An electron in a disc with a magnetic field and a flux line: local-energy bounds

In effective atomic units, H = ½(−i∇ + A)² acts in the 2D continuum region r < 1.5, with ψ = 0 at r = 1.5. The vector potential A_φ = r + (1/3)/r describes a uniform field B = 2 and a line of 1/3 flux quanta at the centre. States go as e^(imφ). The wave function is regular at r = 0. Bound E, the lowest level with m = −1, from both sides. Levels are counted within that sector.

Bounds, including intermediate ones, are rounded outwards (lower ones down, upper ones up). Gaps and shortfalls come from the printed numbers.

Here ½(m/r + A_φ)² = (2/9)/r² − 2/3 + ½r², so the kinetic energy has angular momentum 2/3. Since −2/3 + ½r² ≥ −2/3, and the lowest level without it is at least 2.532, E ≥ 1.865.

Put r = 1.5x and write the radial function as r^(2/3) f(x). On 0 < x < 1,
  Hf = [−48x f″ − 112f′ − (144x − 243x³)f]/(216x).
The boundary condition is f(1) = 0. If f > 0 inside, E lies between the extremes of the local energy e = Hf/f (Barta). For e to stay finite, f needs f′(0) = 0 and f″(1) = −(7/3)f′(1).

For f = a₀ + a₁x + a₂x² + a₃x³ that means a₁ = 0, a₀ + a₁ + a₂ + a₃ = 0 and 7a₁ + 20a₂ + 39a₃ = 0, so f = 19 − 39x² + 20x³ = (1 − x)(19 + 19x − 20x²). Then e = (3248 − 912x + 2499x² + 1539x³ − 1620x⁴)/(1368 + 1368x − 1440x²), which is least near x = 0.31 and greatest at x = 1, so 1.95 ≤ E ≤ 2377/648.

Degree 4 allows:
  f = (1 − x)(7 + 7x − 10x² + 2x³) = 7 − 17x² + 12x³ − 2x⁴,
  f′ = −34x + 36x² − 8x³,
  f″ = −34 + 72x − 24x²,
  216x·Hf = 4432x − 7488x² + 6197x³ − 1728x⁴ − 3843x⁵ + 2916x⁶ − 486x⁷,
  e = (4432 − 3056x + 3141x² + 1413x³ − 2430x⁴ + 486x⁵)/(1512 + 1512x − 2160x² + 432x³).
Expand both polynomials in x^j(1 − x)^(5 − j):
j | numerator | denominator | ratio
0 | 4432 | 1512 | 2.93
1 | 19104 | 9072 | 2.11
2 | 35237 | 19008 | 1.85
3 | 36820 | 18144 | 2.03
4 | 19755 | 7992 | 2.47
5 | 3986 | 1296 | 3.08
The denominators are positive, so f has no other zero and e is a weighted mean of the ratios. Rows 2 and 5 prove 1.85 ≤ E ≤ 3.08.

Degree 6 does better:
  f = (1 − x)(22 + 22x − 20x² − 28x³ + 29x⁴ − 7x⁵) = 22 − 42x² − 8x³ + 57x⁴ − 36x⁵ + 7x⁶,
  f′ = −84x − 24x² + 228x³ − 180x⁴ + 42x⁵,
  f″ = −84 − 48x + 684x² − 720x³ + 210x⁴,
  216x·Hf = 10272x + 4992x² − 46974x³ + 55872x⁴ − 33198x⁵ + 3240x⁶ + 12843x⁷ − 8748x⁸ + 1701x⁹,
  e = (3424 + 5088x − 10570x² + 8054x³ − 3012x⁴ − 1932x⁵ + 2349x⁶ − 567x⁷)/(1584 + 1584x − 1440x² − 2016x³ + 2088x⁴ − 504x⁵).
Expand both polynomials in x^j(1 − x)^(7 − j):
j | numerator | denominator | ratio
0 | 3424 | 1584 | 2.162
1 | 29056 | 12672 | 2.293
2 | 91862 | 41328 | 2.223
3 | 151364 | 69984 | 2.163
4 | 145104 | 66744 | 2.174
5 | 79880 | 36288 | 2.201
6 | 23311 | 10584 | 2.202
7 | 2834 | 1296 | 2.187
Rows 0 and 1, rounded outwards, prove 2.161 ≤ E ≤ 2.293. Subdivision sharpens that to 2.161 ≤ E ≤ 2.230, with e least at x = 0.

The next level in the sector is Δ ≈ 6.98 higher. Polynomials fitted to flatten e about a numerical solution's energy, checked exactly, give:
degree | lower | upper | gap/Δ | seconds
5 | 2.11 | 2.29 | 0.026 | 0.008
7 | 2.1943 | 2.2017 | 0.0011 | 0.01
9 | 2.19783 | 2.19804 | 3.0e-5 | 0.01
11 | 2.1979324 | 2.1979363 | 5.6e-7 | 0.02

At E ≈ 2.198 the eigenfunction's series begins 1 − 1.93x² + 1.41x⁴, and f/22 begins 1 − 1.91x² − 0.364x³ + 2.59x⁴ − 1.64x⁵. The printed f of degree 6 has ⟨r⟩ ≈ 0.7631, against 0.7638 for the eigenfunction (both uncertified). Its bounds are 0.0099 Δ apart, while its mean energy is only 2.2e-6 Δ above E (from unrounded values). The comparison bound falls short of the best upper bound by 0.048 Δ (potential's minimum).

Local-energy bounds on the same level as the outer wall moves:
outer wall's r | lower | upper
1.05 | 4.6661 | 4.6662
1.35 | 2.7303 | 2.7304
1.5 | 2.1979 | 2.1980
1.95 | 1.3752 | 1.3753